A one-dimensional complex A₃B with contact forces

The real line holds three bosons A of mass 1 and charge −1 and one particle B of mass 4 and charge 2. H = Σpᵢ²/2mᵢ + Σgᵢⱼδ(xᵢ − xⱼ) over six pairs (ħ = 1), with the charges' products g(AA) = 1 and g(AB) = −2. Is A₃B stable, and where is the bottom E of its spectrum?

Decimal bounds, including those on the margin of stability, are rounded outwards (lower ones down, upper ones up). Percentages come from the printed bounds.

A pair of reduced mass μ has the cusp exp(−κ|x|), with κ = −μg: κ(AA) = −1 × 1/2 = −1/2 and κ(AB) = 2 × 4/5 = 8/5. So AB is bound at −½ × 8/5 × 2 = −8/5.

Hall–Post: the internal kinetic energy is the sum of the pairs' relative ones with weights (mᵢ + mⱼ)/7, and each weight divides that pair's energy. Dropping the AA repulsion leaves E ≥ −3 × (8/5)/(5/7) = −168/25 = −6.7200.

Barta: E is at least the least Hψ/ψ of any positive ψ. The product ψ of the six cusps cancels every δ, and decays in each gap at the rate a = Σκ of the pairs spanning it. With vᵢ = −∂ᵢ ln ψ/mᵢ, the two orderings up to reflection have
ordering | a | v | Hψ/ψ = −Σ½mv² | probability
AAAB | 3/5, 11/5, 24/5 | −3/5, −8/5, −13/5, 6/5 | −9/50 − 32/25 − 169/50 − 72/25 = −193/25 | 1/9
AABA | 3/5, 11/5, 3/5 | −3/5, −8/5, 2/5, 3/5 | −9/50 − 32/25 − 8/25 − 9/50 = −49/25 | 8/9
The least value, in AAAB, proves E ≥ −193/25 = −7.7200. The probabilities go as 1/Πa, and averaging gives E ≤ −13/5 = −2.6000.

The v need not be a gradient. Squaring ∂ᵢ + mᵢvᵢ proves E ≥ −max Σ½mv² whenever the separation speeds of two neighbours, before and after their exchange, add up to at least −2g: −2 for AA and 4 for AB. The optimum rounds to this, with v reversed and negated in mirror images.
ordering | v | Σ½mv²
AAAB | 0.01, −0.91, −1.91, 0.71 | 3.24635
AABA | −0.77, −1.77, 0.23, 1.61 | 3.26475
In AABA, for instance, AA has 2 × (−1) = −2, AB has 2 + 2 = 4 with ABAA and BA has 1.38 + 2.62 = 4 with AAAB. Hence E ≥ −3.26475.

For an upper bound, let the rate in a gap depend freely on the two groups that it separates: a = 0.98 for A–A₂B, 4.1 for B–A₃ and 2.4 for A₂–AB.
ordering | probability | v | Σ½mv² | contacts Σga
AAAB | 0.1929 | −0.98, −1.42, −1.7, 1.025 | 5.035 | 0.98 + 2.4 − 8.2 = −4.82
AABA | 0.8071 | −0.98, −1.42, 0.355, 0.98 | 2.221 | 0.98 − 4.8 − 1.96 = −5.78
The unrounded entries give E ≤ −2.8312, and sums of 3, 8 and 24 such functions, with identical particles told apart and then symmetrized, give −2.9161, −2.9493 and −2.9567 (0.81 s).

Against E ≤ −2.9567, relative gaps are 127% for Hall–Post, 161% for Barta and 10% for the unrounded v, whose bound is −3.2581 (5 ms). Dropping the AA repulsion lowers that to −4.891. Uncertified, the optimum's multipliers (and the trial state) give probability 0.638 (0.755) to AABA and 0.362 (0.245) to AAAB, while ⟨δ⟩ is 0.27 (0.43) for AA and 1.22 (1.20) for AB.

The same bound on the fragments gives thresholds of at least −2.6142 for A + A₂B, −8/5 for A₂ + AB and 0 for B + A₃. So A₃B is stable, by at least 0.3425, or about 12% of |E|.